Quantum Max Cut on a polyhedron of 5 triangles, 3 quadrilaterals and 3 pentagons, with weights

On 12 qubits, hᵢⱼ = (1 − SWAPᵢⱼ)/2 projects on a singlet. Bound the top eigenvalue λ of Σ w hᵢⱼ over the 21 edges:
w = 3 on 1–3, 2–3, 4–11, 4–12, 5–6, 5–7
w = 2 on 1–10, 2–8, 3–4, 3–5, 4–5, 6–9, 7–8, 9–12, 10–11
w = 1 on 1–2, 6–7, 8–9, 8–10, 9–10, 11–12

Bounds are rounded outwards (lower ones down, upper ones up). Percentages come from the printed bounds, and the share of λ that the matching achieves is rounded down.

Any state's score bounds λ from below. A maximum cut, {1,3,5,8,9,11,12} | {2,4,6,7,10}, misses 1–3, 3–5, 6–7, 8–9, 9–12, 11–12, and scores 32/2 as a product state. Singlets on the matching 1–3, 2–8, 4–12, 5–7, 6–9, 10–11 leave 1/4 on the other edges, and score 15 + 27/4 = 21.75.

From above, a star of d edges has Σh ≤ (d+1)/2, so the positive parts of 2⟨h⟩ − 1 form a fractional matching. Its dual, yᵢ + yⱼ ≥ w with y = 5/2 on {3,4,5}, 3/2 on {8,9,10} and 1/2 on {1,2,6,7,11,12}, gives λ ≤ (42 + 15)/2 = 28.5.

Squares of Hermitian operators are nonnegative, and expand by h² = h and {hᵢⱼ, hᵢₖ} = (hᵢⱼ + hᵢₖ − hⱼₖ)/2. Images are under the 6 symmetries generated by (1 2)(4 5)(6 12)(7 11)(8 10) and (1 6)(2 7)(3 5)(9 10)(11 12).
  (4 − 2(h₁,₃ + h₂,₃) − (h₃,₄ + h₃,₅))² = 16 − 8(h₁,₃ + h₂,₃) − 4.5(h₃,₄ + h₃,₅) − 2h₁,₂ − (h₁,₄ + h₁,₅ + h₂,₄ + h₂,₅) − 0.5h₄,₅, weight 4, 3 images
  (8 − 5(h₁,₁₀ + h₁₀,₁₁) − (h₈,₁₀ + h₉,₁₀))² = 64 − 37.5(h₁,₁₀ + h₁₀,₁₁) − 9.5(h₈,₁₀ + h₉,₁₀) − 2.5(h₁,₈ + h₁,₉ + h₈,₁₁ + h₉,₁₁) − 12.5h₁,₁₁ − 0.5h₈,₉, weight 1, 3 images
  (3 − 2(h₁,₂ + h₁,₃ + h₂,₃))² = 9 − 6(h₁,₂ + h₁,₃ + h₂,₃), weight 4, 3 images
The weighted sum is ≥ 0, with constant 3×4×16 + 3×64 + 3×4×9 = 492. Dropping non-edges, each coefficient of −h should reach 19w:
  1–2, 6–7, 11–12: 4×2 + 4×6 = 32
  1–3, 2–3, 4–11, 4–12, 5–6, 5–7: 4×8 + 4×6 = 56, short by 1 each
  1–10, 2–8, 6–9, 7–8, 9–12, 10–11: 37.5, short by 0.5 each
  3–4, 3–5, 4–5: 2×4×4.5 + 4×0.5 = 38
  8–9, 8–10, 9–10: 0.5 + 2×9.5 = 19.5
Since h ≤ 1, λ ≤ (492 + 9)/19 < 26.3685.

Diagonalization certifies 23.33177 ≤ λ ≤ 23.33178. Measured from the lower end, the stars are 22% off and these squares 13%. At level k of a hierarchy, a semidefinite program finds the best sum of squares of degree-k polynomials in Paulis or swaps:
  Pauli level 1 (14 moments): λ ≤ 32.3234, 39% off
  swap level 1 (279 moments, 0.1 s): λ ≤ 24.2805, 4.1% off
  Pauli level 2 (279 moments, 0.3 s): λ ≤ 23.7135, 1.6% off
  swap level 1 plus products of two edges (1442 moments, 5 s): λ ≤ 23.33182, <0.001% off

Uncertified ⟨h⟩ at swap level 1 (in brackets, the top eigenstate), for one edge of each symmetry class: 0.15 (0.17) on 1–2, 0.67 (0.64) on 1–3, 0.67 (0.65) on 1–10, 0.42 (0.40) on 3–4, 0.41 (0.40) on 8–9.

Total spin 6 scores 0. For each lower total spin S, the top eigenvalue, and its bound from swap level 1 with ⟨hS²⟩ = S(S+1)⟨h⟩ imposed:
  S = 5, irrep [11,1], dimension 12 − 1 = 11: x/2 ≈ 7.030, where x⁴ − 31x³ + 321x² − 1281x + 1638 = 0; bound 7.198
  S = 4, irrep [10,2], dimension 66 − 12 = 54: 12.471; bound 13.326
  S = 3, irrep [9,3], dimension 220 − 66 = 154: 16.966; bound 18.260
  S = 2, irrep [8,4], dimension 495 − 220 = 275: 20.393; bound 21.753
  S = 1, irrep [7,5], dimension 792 − 495 = 297: 22.615; bound 23.888
  S = 0, irrep [6,6], dimension 924 − 792 = 132: 23.332; bound 24.210
Only S = 0 and 1 have bounds reaching λ.

By the printed squares alone, the matching achieves 21.75/26.3685 ≥ 82.4% of λ.